Bounds on the charge gap of a C₁₂H₁₀ hydrocarbon with one square and one pentagon in the Pariser–Parr–Pople model

The molecule is C₁₂H₁₀, with the SMILES C=CC1=C(C=C)C2=CC(=C)C=C21. Its 12 carbons, numbered in that order, have one π orbital each, and the 13 bonds are 1–2–3–4–5–6, 7–8–9–10, 11–12, 3–12, 4–7, 7–12 and 9–11. The Hamiltonian is H = −t Σ hᵢⱼ + U Σ nᵢ↑nᵢ↓ + Σ Vᵢⱼ(nᵢ − 1)(nⱼ − 1), where hᵢⱼ = Σσ (c†ᵢσ cⱼσ + h.c.) hops along a bond. Here t = 2.4 eV and U = 8 eV. The geometry is idealized as flat, with bonds of 1.4 Å, regular rings, radial bonds from the rings and 120° angles in the chains; 1–2–3–4 and 3–4–5–6 are trans. The last sum has each pair of atoms once. At r Å apart, Vᵢⱼ is the screened form U/(2√(1 + 0.6117r²)) rounded to 0.01 eV, which at the shortest distances gives 2.70 eV at 1.40 Å, 2.17 eV at 1.98 Å and 1.97 eV at 2.265 Å.

E(N) is the lowest energy of this finite lattice model with N π electrons and any spin. We bound Δ = E(13) + E(11) − 2E(12), the model's ionization energy less its electron affinity.

Bounds are rounded outwards (lower ones down, upper ones up). Differences and percentages come from the printed numbers.

The Hückel levels are −6.1076, −4.2202, −3.2049, −2.4000, −1.7149, −0.5936, 0.8144, 0.8884, 3.0258, 3.1045, 4.5285 and 5.8796 eV, so 12 free electrons close a shell below a gap of 1.4080 eV. Atom by atom, the frontier orbitals are (0.39, 0.10, −0.36, −0.36, 0.10, 0.39, 0.18, 0.23, −0.12, −0.49, 0.23, 0.18) at −0.5936 eV and (0.45, −0.15, −0.40, 0.40, 0.15, −0.45, 0.11, −0.32, 0, 0, 0.32, −0.11) at 0.8144 eV. The interaction alone is least for occupations such as 111111111110, 111111111111 and 211111111111, with 11, 12 and 13 electrons.

energy | N = 11 | N = 12 | N = 13 | second difference
free electrons | −35.8888 | −36.4824 | −35.6680 | 1.4080
least interaction energy | 0 | 0 | 8 | 8
best determinant found (upper bounds) | −22.806 | −20.487 | −15.072 | 3.096
Lanczos vector (upper bounds) | −25.132 | −23.093 | −17.035 | 4.019

The Lanczos vectors have spins 1/2, 0 and 1/2. To prove Δ > 0, lower bounds on E(11) and E(13) must add up to more than 2×(−23.093) = −46.186 eV. For each N we minimize ⟨H⟩ over moments for which ⟨A†B⟩ is a positive semidefinite matrix and ⟨A†(Σnᵢ − N)⟩ = 0, averaging over the symmetry (1↔6, 2↔5, 3↔4, 7↔12, 8↔11), and verify the dual solution in interval arithmetic. For N = 11 and 13 every multiplet has a member with total Sᶻ = ½, so that is fixed too. Rung 0 draws A and B from 1, cᵢσ, nᵢ, nᵢ↑nᵢ↓, cᵢ↑cᵢ↓ and the spins Sᵢ, and each later rung adds a family, all together with adjoints, spin-rotated images and i ↔ j.

rung | added | most moments | seconds | E(11) ≥ | E(12) ≥ | E(13) ≥ | Δ ≥ | Δ ≤
0 | – | 474 | 0.7 | −36.463 | −36.452 | −28.284 | −18.561 | 30.737
1 | nᵢ↓cᵢ↑ on the 12 atoms | 680 | 1.2 | −28.241 | −25.967 | −20.392 | −2.447 | 9.767
2 | c†ᵢσ cⱼσ′ and cᵢσ cⱼσ′ on the 13 bonds | 1960 | 18 | −27.294 | −25.130 | −19.442 | −0.550 | 8.093
3 | Sᶻᵢcⱼ↑ + S⁻ᵢcⱼ↓ on the 13 bonds | 2726 | 34 | −26.418 | −24.168 | −18.499 | 1.269 | 6.169
4 | nᵢcⱼ↑ on the 13 bonds | 3997 | 99 | −26.174 | −23.942 | −18.267 | 1.745 | 5.717

Rung 3 is the first to prove Δ > 0. By the last, 12 electrons are favoured over both 11 and 13 for every chemical potential between −23.093 + 26.174 = 3.081 and −18.267 + 23.093 = 4.826 eV. From rung 4 on, the interaction provably widens the free gap of 1.4080 eV. The last brackets on the three energies are 1.042, 0.849 and 1.232 eV wide, which makes that on Δ 3.972 eV wide, or 99% of the trial states' |Δ|.

Rung 3 gives these bounds when it is told less about the sector.

rung 3 with | E(11) ≥ | E(12) ≥ | E(13) ≥ | Δ ≥ | Δ ≤
no condition on Sᶻ | −26.539 | −24.168 | −18.589 | 1.058 | 6.169
only ⟨Σnᵢ⟩ = N | −26.539 | −24.168 | −18.589 | 1.058 | 6.169

These are some of the last rung's uncertified moments, with the symmetry-averaged trial states' in brackets.

moment | N = 11 | N = 12 | N = 13
⟨n₁⟩ | 0.894 (0.885) | 0.994 (0.996) | 1.091 (1.109)
⟨n₂⟩ | 0.949 (0.961) | 0.999 (1.000) | 1.054 (1.058)
⟨n₃⟩ | 0.877 (0.852) | 0.986 (0.987) | 1.084 (1.105)
⟨n₇⟩ | 0.953 (0.971) | 1.015 (1.012) | 1.082 (1.041)
⟨n₈⟩ | 0.924 (0.932) | 1.012 (1.015) | 1.103 (1.135)
⟨n₉⟩ | 0.941 (0.949) | 1.002 (0.999) | 1.074 (1.032)
⟨n₁₀⟩ | 0.865 (0.850) | 0.987 (0.979) | 1.099 (1.071)
Σ⟨nᵢ↑nᵢ↓⟩ | 1.377 (1.558) | 1.761 (1.867) | 2.351 (2.519)

For the plain Hubbard model on the same graph, in units of t, rung 2 gives:

model | E(11) | E(12) | E(13) | Δ ≥ | trial Δ | Δ ≤
Hubbard, U = 1t | [−12.879, −12.664] | [−12.664, −12.448] | [−11.916, −11.593] | 0.101 | 0.639 | 1.071
Hubbard, U = 2t | [−11.418, −10.810] | [−10.796, −10.187] | [−9.493, −8.768] | −0.537 | 0.796 | 2.014
Hubbard, U = 4t | [−9.486, −8.230] | [−8.188, −7.008] | [−5.549, −4.255] | −1.019 | 1.531 | 3.891